A gap from dropping squares of the density: 4 electrons in 4 orbitals of [NC···CH₃···H]⁻ with C1 1.75 Å from C5 and 1.76 Å from H7

The reacting complex [NC···CH₃···H]⁻, with C1 1.75 Å from C5 and 1.76 Å from H7, in a straight line. Bond lengths in Å: C1–H3 1.08. We keep 4 electrons in 4 localized RHF/6-31G orbitals, and freeze the other 20. Filled in the mean field: 1 = σ(C1–H3), 2 = σ(C1–H7). Empty: 3 = σ*(C5–C1–H7), 4 = σ*(C1–H3).
H = Σ h_pq E_pq + ½ Σ (pq|rs) (E_pq E_rs − δ_qr E_ps), where E_pq = a†_p↑ a_q↑ + a†_p↓ a_q↓. It is defined by these rounded integrals, in millihartree, with h_pq = h_qp and (pq|rs) = (qp|rs) = (rs|pq). Any others are small, and are set to zero.
h11 = −1796, h22 = −1163, h33 = −862, h44 = −881, h12 = −54, h13 = −43, h14 = −44, h23 = −37, h24 = −16, h34 = −29
(11|11) = 698, (11|22) = 295, (11|33) = 456, (11|44) = 642, (22|22) = 518, (22|33) = 334, (22|44) = 284, (33|33) = 554, (33|44) = 446, (44|44) = 641
(12|12) = 7, (13|13) = 29, (14|14) = 158, (23|23) = 69, (24|24) = 4, (34|34) = 25
(11|12) = −10, (11|13) = −2, (11|14) = 2, (11|23) = 67, (11|24) = 5, (11|34) = −2, (22|12) = 15, (22|13) = 20, (22|14) = 23, (22|23) = −84, (22|24) = 6, (22|34) = 15, (33|12) = −4, (33|13) = −8, (33|14) = 107, (33|23) = 70, (33|24) = 2, (33|34) = −4, (44|12) = −9, (44|13) = −1, (44|14) = −21, (44|23) = 65, (44|24) = 7
(12|13) = 12, (12|14) = 1, (12|23) = −4, (12|24) = 3, (12|34) = 10, (13|14) = −2, (13|23) = −7, (13|24) = 8, (13|34) = 25, (14|23) = 28, (14|24) = −5, (14|34) = 1, (23|34) = −4, (24|34) = 8

The aim is a proved window on the lowest singlet level, with a gap that comes from an operator below H whose levels can be written down. The exact low levels and their states were computed first, by diagonalization. No proof relies on them, but they were used to pose the problem, and help to choose where to start, which bounds to try or keep and when to stop. A ket such as |2ud0⟩ is the normalized, spin-adapted configuration with those occupations n1, n2, …, where u and d are single electrons that raise and lower the running spin by ½ (Condon–Shortley phases, creators in orbital order). Numbers are shown rounded, so 0.00 need not be exactly zero, and bounds are rounded outwards. Any number whose inputs aren't all shown comes from unrounded values, and a list of the lowest or largest may stop within a tie.

Setting up
E₁ ≤ E₂ ≤ … are the levels of H on the 20 singlet configurations of 4 electrons.
Measure energies from ⟨2200|H|2200⟩ = 2h11 + 2h22 + (11|11) + (22|22) + 4(11|22) − 2(12|12) = −2·1796 − 2·1163 + 698 + 518 + 4·295 − 2·7 = −3536. The mean field of |2200⟩, F_pq = h_pq + Σ_r n_r [(pq|rr) − ½(pr|rq)], has F11 = −515, F22 = −62, F33 = 620, F44 = 809 and F12 = −49, with the rest at most 1 in size.
The lowest diagonal energies:
  |2200⟩ at 0
  ⟨2ud0|H|2ud0⟩ = F33 − F22 − (22|33) + 2(23|23) = 620 + 62 − 334 + 2·69 = 486 (σ(C1–H7) → σ*(C5–C1–H7))
  ⟨2u0d|H|2u0d⟩ = F44 − F22 − (22|44) + 2(24|24) = 809 + 62 − 284 + 2·4 = 595 (σ(C1–H7) → σ*(C1–H3))
  ⟨u2d0|H|u2d0⟩ = F33 − F11 − (11|33) + 2(13|13) = 620 + 515 − 456 + 2·29 = 737 (σ(C1–H3) → σ*(C5–C1–H7))

A trial state for E₁
Let ψ be the normalized lowest state in a trial space of selected configurations, with the mean μ (an upper bound), the residual r = (H − μ)ψ and the variance σ² = |r|². Select |2200⟩. Then μ = 0.0 and σ² = 33200. Adding a configuration f, with residual r and Δ = H_ff − μ, should lower μ by the second-order gain √(Δ²/4 + r²) − Δ/2 ≈ r²/Δ. Each addition cancels its share of σ², but brings new residuals.
Candidates to add:
  |2020⟩ (σ(C1–H7)² → σ*(C5–C1–H7)²): r = 69, Δ = 1238, gain 3.8, share 14%
  |uudd⟩: r = 34.6, Δ = 1389, gain 0.86, share 4%
  |udud⟩: r = −36, Δ = 1193, gain 1.1, share 4%
  |0202⟩ (σ(C1–H3)² → σ*(C1–H3)²): r = 158, Δ = 1735, gain 14, share 75%
Add |2020⟩ and |0202⟩, the best two of these for μ. Then μ = −18.0 and σ² = 3550. If the first level is E and the second is at least β > μ, then ⟨(H − E)(H − β)⟩ ≥ 0 gives Temple's bound E ≥ μ − σ²/(β − μ), whose last term is the loss.

Dropping every square
For any occupations ν, put ρ_pp = n_p − ν_p and, for p < q, ρ_pq = E_pq + E_qp. With a and b running over these pairs, H = c + Σ u_a ρ_a + W, where W = ½ Σ (a|b) ρ_a ρ_b and u_pq = h_pq + Σ_r [ν_r (pq|rr) − ½(pr|rq)]. Any part of W with a positive definite matrix is a sum of squares and can be dropped, as in Onsager's argument.
Take ν from |2200⟩, so that u_pq = F_pq + ½ Σ_r (ν_r − 1)(pr|rq):
  u11 = −515 + ½(698 + 7 − 29 − 158) = −256
  u22 = −62 + ½(7 + 518 − 69 − 4) = 164
  u33 = 620 + ½(29 + 69 − 554 − 25) = 379.5
  u44 = 809 + ½(158 + 4 − 25 − 641) = 557
  u23 = 1 + ½(12 − 84 − 70 − 8) = −74
  u12 = −40.5, u13 = −0.5, u14 = 1.5, u24 = 1
There W has the mean ½ Σ (pq|pq)⟨ρ_pq²⟩ = 29 + 158 + 69 + 4 = 260, so c = −260. The matrix (a|b) is positive definite, by an exact check, so W ≥ 0. That leaves the one-electron operator −76 + Σ u_pq E_pq. Rotating the orbitals to diagonalize u turns its diagonal into −260.0, 144.8, 402.7 and 557.0. The lowest fillings in this sector:
  2200, one singlet: −76 − 2·259.96 + 2·144.8 = −306.3
  2110, one singlet: −306.34 − 144.8 + 402.67 = −48.5
  2101, one singlet: −306.3 − 144.8 + 557.0 = 105.9
So E₁ ≥ −307 and E₂ ≥ −49. With β = −49, which isn't above μ, there's no bound yet.

Keeping squares within bonds
To keep more, split the orbitals into pieces, and keep back from W some squares within single pieces. Borrow ½ε ρ_pq² for each pair across pieces, with ε the least whole number that makes the rest positive definite given Σ ρ_pp = 0. For such a pair u ρ_pq − ½ε ρ_pq² ≥ −(|u| + ε) m, where m can be n_p + n_q, 2 or 4 − n_p − n_q, and we take these for ν_p + ν_q below, at and above 2. What remains is a sum of independent pieces, whose levels add.
The pieces are (1,4) and (2,3). With nothing kept, ε = 0 and level 2 is β = −88, with the second singlet of (2,3). Each round scans a grid of multiples for each square, and a grid of changes to all of them at once. Each row is the best of one scan.
Changing these multiples of squares, with any others as they were (a negative one is borrowed):
  45(ρ14 − 0.1(ρ44 − ρ11))²: ε = 1, β = −9
  25(0.8ρ23 + ρ33 − ρ22)²: ε = 1, β = 69
  −100(ρ11 + ρ44)²: ε = 0, β = −88
  25(ρ14 − 0.1(ρ44 − ρ11))², 25(0.8ρ23 + ρ33 − ρ22)² and −50(ρ11 + ρ44)²: ε = 5, β = 76
Keep 25(ρ14 − 0.1(ρ44 − ρ11))², 25(0.8ρ23 + ρ33 − ρ22)² and −50(ρ11 + ρ44)². Level 2 then has three electrons in (1,4) and one electron in (2,3).
Changing these multiples of squares:
  15(ρ14 − 0.1(ρ44 − ρ11))²: ε = 0, β = 96
  20(0.8ρ23 + ρ33 − ρ22)²: ε = 0, β = 97
  −75(ρ11 + ρ44)²: ε = 2, β = 69
Keep 20(0.8ρ23 + ρ33 − ρ22)². Level 2 then has three electrons in (1,4) and one electron in (2,3).
Changing these multiples of squares:
  30(ρ14 − 0.1(ρ44 − ρ11))²: ε = 1, β = 96
  15(0.8ρ23 + ρ33 − ρ22)²: ε = 0, β = 77
  −25(ρ11 + ρ44)²: ε = 0, β = 102
  30(ρ14 − 0.1(ρ44 − ρ11))², 25(0.8ρ23 + ρ33 − ρ22)² and −75(ρ11 + ρ44)²: ε = 6, β = 50
Keep −25(ρ11 + ρ44)². Level 2 then has the second singlet of (2,3). Another round finds nothing worth keeping.
Keeping 25(ρ14 − 0.1(ρ44 − ρ11))² + 20(0.8ρ23 + ρ33 − ρ22)² − 25(ρ11 + ρ44)², an exact check allows ε = 0. The pairs across pieces take c to −263 and the u_pp to −215.5, 204.5, 379.5 and 557. Each piece's levels, for 0, 1, 2, … electrons:
  (1,4): 332; 216, 990; singlets 48, 873, 1601 and triplet 773.5; 557, 1332; 1015
  (2,3): −329; −172, 164; singlets 12, 317, 699 and triplet 255; 412, 748; 839
The lowest sums that can be a singlet:
  nothing excited: −263 + 48.4 + 12.1 = −202.5
  the second singlet of (2,3): −263 + 48.36 + 316.57 = 101.9
  three electrons in (1,4) and one electron in (2,3): −263 + 557.2 − 172 = 122.2
So E₁ ≥ −203 and E₂ ≥ 101. With β = 101, E₁ ≥ −18.0 − 3550/119 = −47.9.

Keeping the Coulomb terms
For a diagonal bound, keep back C = ½κ Σ (pp|qq) ρ_pp ρ_qq − ½η Σ ρ_pp² from W, and borrow ½ε ρ_pq² for each p < q, with ε large enough that the rest is positive definite given Σ ρ_pp = 0. Since ρ_pq is at most m = 2 − |n_p + n_q − 2| in size, H is at least the diagonal B = c + Σ u_pp ρ_pp + C − Σ |u_pq| m − ½ε Σ m². Scan 21 pairs of κ and η. With β for level 2 of B, these rows have the best pair and some others:
  κ = 0 and η = 0: ε = 0, β = −237.5
  κ = 0.5 and η = 0: ε = 64.5, β = −523.5
  κ = 0.8 and η = 0: ε = 334, β = −3290
  κ = 1 and η = 5: ε = 3592, β = −42350
  κ = 1 and η = 10: ε = 1757, β = −20340
  κ = 1 and η = 20: ε = 840.5, β = −9362
  κ = 1 and η = 40: ε = 383.5, β = −3918
With κ = 0 and η = 0, an exact check allows ε = 0, and B is lowest in this sector for these occupations:
  2200, one singlet: −260 + 0 + 0 − 154 + 0 = −414
  2110, one singlet: −260 + 215.5 + 0 − 193 + 0 = −237.5
  2020, one singlet: −260 + 431 + 0 − 232 + 0 = −61
So E₁ ≥ −414 and E₂ ≥ −238. With β = −238, which isn't above μ, there's no bound yet.

Giving the squares back to the lowest configurations
On |2200⟩, |2ud0⟩, |2020⟩, |2u0d⟩, |20ud⟩ and |u2d0⟩, B is −414, −237.5, −61, 14, 190.5 and 256.5, whereas H_ff is 0, 486, 1238, 595, 1379 and 737. On the rest, B ≥ 359. Of six such sets of lowest configurations that were tried, this one best combines a wide gap with a small matrix.
Let i and j run over a model space, and on the span of the other configurations let H be at least a diagonal matrix with entries b_f > e. Completing the square in their amplitudes folds them into the effective Hamiltonian M_ij = H_ij − Σ_f H_if H_fj/(b_f − e) (Löwdin's partitioning). As H − e has no more negative eigenvalues than M − e, and M falls as e rises, level k is at least the lesser of e and M's k-th eigenvalue.
Fold into |2200⟩, |2ud0⟩, |2020⟩, |2u0d⟩, |20ud⟩ and |u2d0⟩, with b_f = B_f and e = 300. This e is a round value near the best one, which was found numerically. The largest terms:
  |u20d⟩: couplings 1.4, 46, 0, 48, 4, −3; H_ff = 998, b_f − e = 60
  |ud20⟩: couplings 9.9, 25, −92, −25, 12, 8; H_ff = 1191, b_f − e = 133
  |uudd⟩: couplings 35, 77, 48, 33, 2.4, −1.2; H_ff = 1389, b_f − e = 233.5
  |udud⟩: couplings −36, −76, −8, 12, −100, 6.4; H_ff = 1193, b_f − e = 233.5
  |u02d⟩: couplings 0, 48, 208, 7, 56, 0; H_ff = 2239, b_f − e = 491
  |02ud⟩: couplings −2.8, −1, 0, −12, 7, 131; H_ff = 1619, b_f − e = 730.5
  |0202⟩: couplings 158, 0, 0, −1.4, 0, 1.4; H_ff = 1735, b_f − e = 834
Then:
  M11 = 0 − 158²/834 − 36²/233.5 − 35²/233.5 − … = −43
  M22 = 486 − 46²/60 − 77²/233.5 − 76²/233.5 − … = 367
  M33 = 1238 − 208²/491 − 92²/133 − 158²/1343 − … = 1053
  M44 = 595 − 48²/60 − 25²/133 − 33²/233.5 − … = 541
  M25 = −9 − 76·100/233.5 − 48·56/491 + 11·44/142 + … = −50
M's lower triangle:
  |2200⟩: −43
  |2ud0⟩: −24, 367
  |2020⟩: 66, 196, 1053
  |2u0d⟩: −4, −56, −32, 541
  |20ud⟩: −15, −50, −61, 162, 1314
  |u2d0⟩: 0.04, 41, 12, 13, −2, 712
Its lowest eigenvalues are −51, 307, 514, 715 and 1086. So E₂ ≥ 300. With β = 300, E₁ ≥ −18.0 − 3550/318 = −29.2.

Improving the trial state for E₁
Candidates to add:
  |2ud0⟩: r = −0.0546·219 + 0.994·1.4 = −10.6, Δ = 504, gain 0.22, share 3%
  |ud20⟩: r = 0.994·9.9 + 0.055·92 = 14.9, Δ = 1209, gain 0.18, share 6%
  |uudd⟩ (σ(C1–H3) σ(C1–H7) → σ*(C5–C1–H7) σ*(C1–H3)): r = 0.9945·34.64 − 0.08963·48.5 − 0.0546·48.5 = 27.45, Δ = 1407, gain 0.54, share 21%
  |udud⟩: r = −0.994·36 + 0.090·8 + 0.055·8 = −34.6, Δ = 1211, gain 0.99, share 34%
  |ud02⟩: r = 0.994·7.07 + 0.090·73.5 = 13.6, Δ = 1466, gain 0.13, share 5%
  |u02d⟩: r = −0.0546·208 = −11.36, Δ = 2257, gain 0.057, share 4%
  |0220⟩ (σ(C1–H3)² → σ*(C5–C1–H7)²): r = 0.994·29 − 0.090·25 − 0.055·7 = 26.2, Δ = 1774, gain 0.39, share 19%
  |0022⟩: r = −0.0546·158 − 0.090·69 = −14.8, Δ = 2997, gain 0.073, share 6%
Add all but |2ud0⟩, |ud20⟩ and |ud02⟩, the best five of these for the window. Then μ = −20.01 and σ² = 625. So E₁ ≥ −20.00999 − 625/320 = −21.97. Choosing by gain gives μ = −20.40, σ² = 831, E₁ ≥ −23.00. Choosing by share gives μ = −20.07, σ² = 684.7, E₁ ≥ −22.21. From here, aim for a window of at most 1 on E₁.
The largest |r| are 15 on |ud20⟩, 14 on |2ud0⟩ and 13 on |ud02⟩. Add all above 10, which takes the trial space from eight to 11 configurations. Then μ = −20.732 and σ² = 102. So E₁ ≥ −20.7317 − 101.5/320.7 = −21.049.

Result
So E₁ lies in [−21.049, −20.731], a window of 0.318. Diagonalization gives E₁ = −20.8042 and E₂ = 394 (computed).
Temple's loss with each β, for the states with σ² = 3550 and 101.5:
  no squares kept, β = −49: no bound
  squares within bonds, β = 101: 30 and 0.83
  Coulomb terms, β = −238: no bound
  folding, β = 300: 11 and 0.32
  the exact E₂, β = 394: 8.6 and 0.24

A second case: two C–H σ bonds of [NC···CH₃···H]⁻ with C1 2.72 Å from C5 and 1.17 Å from H7

The reacting complex [NC···CH₃···H]⁻, with C1 2.72 Å from C5 and 1.17 Å from H7, in a straight line. Bond lengths in Å: C1–H3 1.08. We keep 4 electrons in 4 localized RHF/6-31G orbitals, and freeze the other 20. Filled in the mean field: 1 = σ(C1–H3), 2 = σ(C1–H7). Empty: 3 = σ*(C1–H7), 4 = σ*(C1–H3).
Now H has these integrals:
h11 = −1950, h22 = −1849, h33 = −1141, h44 = −1068, h12 = −146, h13 = −58, h14 = −144, h23 = −163, h24 = −57, h34 = −27
(11|11) = 685, (11|22) = 396, (11|33) = 425, (11|44) = 635, (22|22) = 637, (22|33) = 598, (22|44) = 395, (33|33) = 609, (33|44) = 426, (44|44) = 636
(12|12) = 17, (13|13) = 23, (14|14) = 157, (23|23) = 156, (24|24) = 17, (34|34) = 21
(11|12) = 16, (11|13) = 6, (11|14) = −7, (11|23) = 99, (11|24) = 26, (11|34) = 6, (22|12) = 24, (22|13) = 29, (22|14) = 83, (22|23) = −18, (22|24) = 13, (22|34) = 11, (33|12) = 16, (33|13) = 20, (33|14) = 99, (33|23) = 4, (33|24) = 8, (33|34) = 3, (44|12) = 10, (44|13) = 3, (44|14) = −21, (44|23) = 103, (44|24) = 20, (44|34) = 1
(12|13) = 18, (12|14) = 7, (12|23) = 7, (12|24) = 15, (12|34) = 15, (13|14) = 3, (13|23) = −4, (13|24) = 15, (13|34) = 20, (14|23) = 42, (14|24) = −5, (14|34) = −5, (23|24) = 4, (23|34) = −5, (24|34) = 17

The aim is a proved window on the lowest singlet level, with a gap that comes from an operator below H whose levels can be written down. Again the exact levels and states were used to pose the problem, and help to choose where to start, which bounds to try or keep and when to stop.

Setting up
E₁ ≤ E₂ ≤ … are the levels of H on the 20 singlet configurations of 4 electrons.
Measure energies from ⟨2200|H|2200⟩ = 2h11 + 2h22 + (11|11) + (22|22) + 4(11|22) − 2(12|12) = −2·1950 − 2·1849 + 685 + 637 + 4·396 − 2·17 = −4726. The mean field of |2200⟩ has F11 = −490, F22 = −437, F33 = 726, F44 = 818 and F12 = −106, with the rest at most 1 in size.
The lowest diagonal energies:
  |2200⟩ at 0
  ⟨u2d0|H|u2d0⟩ = F33 − F11 − (11|33) + 2(13|13) = 726 + 490 − 425 + 2·23 = 837 (σ(C1–H3) → σ*(C1–H7))
  ⟨2ud0|H|2ud0⟩ = F33 − F22 − (22|33) + 2(23|23) = 726 + 437 − 598 + 2·156 = 877 (σ(C1–H7) → σ*(C1–H7))
  ⟨2u0d|H|2u0d⟩ = F44 − F22 − (22|44) + 2(24|24) = 818 + 437 − 395 + 2·17 = 894 (σ(C1–H7) → σ*(C1–H3))
  |u20d⟩ at 987

A trial state for E₁
Select |2200⟩. Then μ = 0.0 and σ² = 55400.
Candidates to add:
  |2020⟩ (σ(C1–H7)² → σ*(C1–H7)²): r = 156, Δ = 1492, gain 16, share 44%
  |uudd⟩: r = 47, Δ = 1731.5, gain 1.3, share 4%
  |udud⟩: r = −57, Δ = 1454.5, gain 2.2, share 6%
  |0202⟩ (σ(C1–H3)² → σ*(C1–H3)²): r = 157, Δ = 1711, gain 14, share 44.5%
Add |2020⟩ and |0202⟩, the best two of these for μ. Then μ = −30.1 and σ² = 6300.

Dropping every square
Take ν from |2200⟩, so that u_pq = F_pq + ½ Σ_r (ν_r − 1)(pr|rq):
  u11 = −490 + ½(685 + 17 − 23 − 157) = −229
  u22 = −437 + ½(17 + 637 − 156 − 17) = −196.5
  u33 = 726 + ½(23 + 156 − 609 − 21) = 500.5
  u44 = 818 + ½(157 + 17 − 21 − 636) = 576.5
  u12 = −106 + ½(16 + 24 + 4 + 5) = −81.5
  u13 = −2, u14 = 4.5, u23 = −11.5, u24 = 3.5, u34 = 1.5
There W has the mean ½ Σ (pq|pq)⟨ρ_pq²⟩ = 23 + 157 + 156 + 17 = 353, so c = −353. The rounded matrix (a|b) is positive definite, by an exact check, once 1 is added to each (pq|pq) with p < q. As ρ_pq² ≤ 4, this shows that W ≥ −½·1·4·6 = −12. That leaves the one-electron operator 486 + Σ u_pq E_pq. Rotating the orbitals to diagonalize u turns its diagonal into −296.0, −129.7, 500.7 and 576.6. The lowest fillings in this sector:
  2200, one singlet: 486 − 2·296.0 − 2·129.74 = −365.5
  2110, one singlet: −365.5 + 129.7 + 500.7 = 264.9
  2101, one singlet: −365.5 + 129.7 + 576.6 = 340.8
So E₁ ≥ −366 and E₂ ≥ 264. With β = 264, E₁ ≥ −30.1 − 6300/294 = −51.6.

Keeping squares within bonds
The pieces are (1,4) and (2,3). With nothing kept, ε = 1 and level 2 is β = 244, with the second singlet of (2,3).
Changing these multiples of squares:
  30ρ14²: ε = 1, β = 301
  30(ρ23 + 0.1(ρ33 − ρ22))²: ε = 1, β = 307
  −25(ρ11 + ρ44)²: ε = 1, β = 244
  15ρ14², 15(ρ23 + 0.1(ρ33 − ρ22))² and 25(ρ11 + ρ44)²: ε = 1, β = 332
Keep 15ρ14², 15(ρ23 + 0.1(ρ33 − ρ22))² and 25(ρ11 + ρ44)². Level 2 then has one electron in (1,4) and three electrons in (2,3).
Changing these multiples of squares:
  20ρ14²: ε = 1, β = 337
  20(ρ23 + 0.1(ρ33 − ρ22))²: ε = 1, β = 337
  10(ρ11 + ρ44)²: ε = 1, β = 317
  20ρ14², 20(ρ23 + 0.1(ρ33 − ρ22))² and 0(ρ11 + ρ44)²: ε = 1, β = 317
Keep 20(ρ23 + 0.1(ρ33 − ρ22))². Level 2 then has one electron in (1,4) and three electrons in (2,3). Another round finds nothing worth keeping.
Keeping 15ρ14² + 20(ρ23 + 0.1(ρ33 − ρ22))² + 25(ρ11 + ρ44)², an exact check allows ε = 1. The pairs across pieces take c to −368 and the u_pp to −146.5, −114, 498 and 574. Each piece's levels, for 0, 1, 2, … electrons:
  (1,4): 393; 186, 907; singlets 29, 780, 1472 and triplet 720.5; 614, 1335; 1248
  (2,3): 229; 134, 748; singlets 39, 693, 1269 and triplet 613; 518, 1132; 997
The lowest sums that can be a singlet:
  nothing excited: −368 + 29.32 + 38.53 = −300.15
  one electron in (1,4) and three electrons in (2,3): −368 + 186.47 + 518.18 = 336.65
  the second singlet of (2,3): −368 + 29.3 + 693 = 354.3
So E₁ ≥ −301 and E₂ ≥ 336. With β = 336, E₁ ≥ −30.1 − 6300/366 = −47.4.
Keeping the Coulomb terms was also tried, but no try beats the β = 217.5 of a diagonal bound without them (computed), so it isn't used. Treating the lowest few configurations exactly was also tried, and gives β = 675 in the best try (computed), but the simpler bounds above are kept.

Improving the trial state for E₁
Candidates to add:
  |2002⟩: r = 0.991·17 − 0.10·21 − 0.089·17 = 13.2, Δ = 2267, gain 0.077, share 3%
  |ud20⟩: r = 0.10·133 + 0.991·5.7 = 19, Δ = 1564, gain 0.23, share 6%
  |uudd⟩ (σ(C1–H3) σ(C1–H7) → σ*(C1–H7) σ*(C1–H3)): r = 0.991·46.8 − 0.102·73 − 0.089·73 = 32.4, Δ = 1762, gain 0.60, share 17%
  |udud⟩: r = −0.991·57 + 0.10·12 + 0.089·12 = −54.2, Δ = 1485, gain 2.0, share 47%
  |ud02⟩: r = 0.089·137 + 0.991·7.1 = 19, Δ = 1756, gain 0.21, share 6%
  |0220⟩: r = 0.991·23 − 0.089·21 − 0.10·17 = 19.2, Δ = 2102, gain 0.175, share 6%
  |0022⟩ (σ(C1–H3)² σ(C1–H7)² → σ*(C1–H7)² σ*(C1–H3)²): r = −0.10·157 − 0.089·156 = −30, Δ = 3245, gain 0.28, share 14%
Add all but |2002⟩ and |ud02⟩, the best five of these for the window. Then μ = −33.22 and σ² = 635. So E₁ ≥ −33.216 − 635/369 = −34.94. Choosing by gain gives μ = −33.18, σ² = 816, E₁ ≥ −35.40. Choosing by share gives μ = −33.165, σ² = 715, E₁ ≥ −35.11. From here, aim for a window of at most 0.5 on E₁.
The largest |r| are 18 on |ud02⟩, 14 on |2002⟩ and 5.1 on |2ud0⟩. Add all above 10, which takes the trial space from eight to 10 configurations. Then μ = −33.519 and σ² = 94.1. So E₁ ≥ −33.5186 − 94.1/369.5 = −33.774.

Result
So E₁ lies in [−33.774, −33.518], a window of 0.256. Diagonalization gives E₁ = −33.5829 and E₂ = 726 (computed).
Temple's loss with each β, for the states with σ² = 6300 and 94.1:
  no squares kept, β = 264: 21 and 0.32
  squares within bonds, β = 336: 17 and 0.25
  the exact E₂, β = 726: 8.3 and 0.12